Relaxation rate of a birth–death process with stimulated and spontaneous emission

A count n = 0, 1, 2, … rises by one at rate b(n) = 6(n + 1) (stimulated and spontaneous emission) and falls by one at rate d(n) = 2n(n + 1) + 2 min(n, 1) (recombination with an excess partner + service). Bound the generator's gap Δ, with no cut-off on n.

Bounds are rounded outwards (lower ones down, upper ones up), and the constant B in Hardy's inequality is rounded up. Percentages come from the printed bounds.

For any observable f, the differences f(n+1) − f(n) decay under a tridiagonal matrix whose row n is −d(n), a(n) = b(n) + d(n+1), −b(n+1). Constants drop out, so its lowest level is Δ. A positive trial vector with successive ratios v(n) gives Chen's Barta-type bound Δ ≥ inf κ(n), κ = a(n) − d(n)/v(n−1) − b(n+1)v(n).
With v = 1, κ = 4n − 2 for n ≥ 1, and runs 0, 2, 6, 10, 14, 18, …. Its least value is at n = 0, and gives no bound.

From π(n+1)/π(n) = b(n)/d(n+1), the equilibrium π runs 0.246, 0.246, 0.211, 0.146, 0.084, 0.040, 0.017, 0.0062, 0.0020, …, with median 2. Hardy's inequality gives Δ ≥ 1/(4B), where B is the largest product of a tail's probability and the resistance Σ1/(πb) between it and the median. From the unrounded π, the largest on each side are 0.24634367 × 1.0148424 for n ≤ 0 and 0.14997900 × 0.54814019 for n ≥ 4. So Δ ≥ 1/(4 × 0.251) ≥ 0.996.

To force κ ≥ x, take p(n) = b(n+1)v(n) from the pivots p(n) = a(n) − x − b(n)d(n)/p(n−1):
n | b | d | a | p at x = 4.9, rounded down | at 5.1, up
0 | 6 | 0 | 12 | 7.1 | 6.9
1 | 12 | 6 | 26 | 10.9 | 10.5
2 | 18 | 14 | 44 | 15.9 | 14.9
3 | 24 | 26 | 66 | 21.8 | 19.1
4 | 30 | 42 | 92 | 29.3 | 21
5 | 36 | 62 | 122 | 40.9 | 10.7
6 | 42 | 86 | 156 | 62.7 | −186
7 | 48 | 114 | 194 | – | –
As p(6) ≥ b(7), continue with v = 1. Then κ(7 + j) − 4.9 ≥ 4j + 21.1 ≥ 0, so Δ ≥ 4.9. The pivot −186 shows that a finite block has a level at or below 5.1, so Δ ≤ 5.1.

The same two tests, with x optimized:
pivots kept | tail v | Δ ≥ | Δ ≤ | width over the best upper bound | seconds
2 | 1 | 1.28 | 8.01 | 135% | 0.02
3 | 1 | 3.06 | 6.42 | 67% | 0.02
5 | 1 | 4.74 | 5.29 | 11% | 0.03
7 | 1 | 4.978 | 5.038 | 1.2% | 0.03
9 | 1 | 4.9967 | 5.0015 | 0.096% | 0.03
10 | 1 | 4.99767 | 4.99885 | 0.024% | 0.03
12 | 1 | 4.99792 | 4.99799 | 0.0014% | 0.02

So 4.99792 ≤ Δ ≤ 4.99799, a width of 0.0014% of the upper bound. Hardy reaches 20% of that bound. The test function n has ⟨b⟩/Var n ≈ 16.9/2.59, about 1.31 times that bound (uncertified).